Making a bootstrap see the offset charge of a Cooper-pair box with Josephson energy −0.5 cos φ − 0.25 cos 3φ

An island has H = 4(n − g)² + V in units of e²/2C, with V = −0.5 cos φ − 0.25 cos 3φ and offset charge g = 0.2. The phase has period 2π, and n = −i d/dφ counts Cooper pairs, with no cut-off. Bound the ground energy E₀.

Bounds, including those on the charging energy, ε and the shift, are rounded outwards (lower ones down, upper ones up). Gaps and percentages come from the printed numbers.

The charging energy is 4n² − 1.6n + 0.16. With u = exp(iφ), n − g has the same commutators as n, so squares alone can't prove more than the ground energy at g = 0. But charges are integers, which makes P = n(n − 1) nonnegative.

Subtracting
  1.4n(n − 1)
leaves the charging energy 2.6n² − 0.2n + 0.16, which is at least 0.1561 for all real n. Its offset can only raise the energy, so E₀ ≥ 0.1561 + min ε, where ε is the local energy of any exp F under 2.6n² + V. Take
  F = 0.18 cos φ + 0.01 cos 3φ
  ∂F = −0.18 sin φ − 0.03 sin 3φ
  ε = −0.04329 − 0.032 cos φ + 0.02808 cos 2φ − 0.016 cos 3φ + 0.01404 cos 4φ + 0.00117 cos 6φ
A sum of squares proves ε ≥ −0.069, so E₀ ≥ 0.0871. On the charge states −1, 0, 1, 3,
  H = [5.76, −0.25, 0, 0; −0.25, 0.16, −0.25, −0.125; 0, −0.25, 2.56, 0; 0, −0.125, 0, 31.36],
and the vector (0.04, 1, 0.1, 0) gives E₀ ≤ 0.1234.

Level L imposes ⟨O†O⟩ ≥ 0 on products of up to L of V's exponentials, or up to L − 1 and one charge, and ⟨O†PO⟩ ≥ 0 on products of up to L − 1. The duals are checked exactly. The gap is the distance to the best upper bound, relative to the shift E₀(g) − E₀(0) ≈ 0.154.

L | free moments | lower bound without P | with P | gap | seconds
1 | 9 | −0.047 | 0.086 | 0.24 | 0.02
2 | 26 | −0.031949 | 0.122240 | 2.3×10⁻⁴ | 0.04
3 | 44 | −0.03194477 | 0.12227592 | 6.5×10⁻⁸ | 0.1

A trial state with |n| ≤ 30 gives E₀ ≤ 0.12227593. At g = 0, the last bound without P and a similar trial state put E₀(0) in [−0.03194477, −0.03194476], so the shift lies in [0.15422068, 0.15422070].

kept at level 2 (selected cases) | lower bound | part of the full gain
no P | −0.0320 | 0%
only ⟨P⟩ ≥ 0 | 0.1082 | 90.9%
everything | 0.1222 | 100%

The last optimum without P has ⟨n⟩ = g and ⟨n(n − 1)⟩ = −0.15, which no integer charge allows.

As the offset varies:

g | E₀, from level 2 and a trial state
0.1 | [0.006758, 0.006784]
0.3 | [0.311227, 0.311277]
0.4 | [0.55872, 0.55884]
0.5 | [0.74039, 0.74126]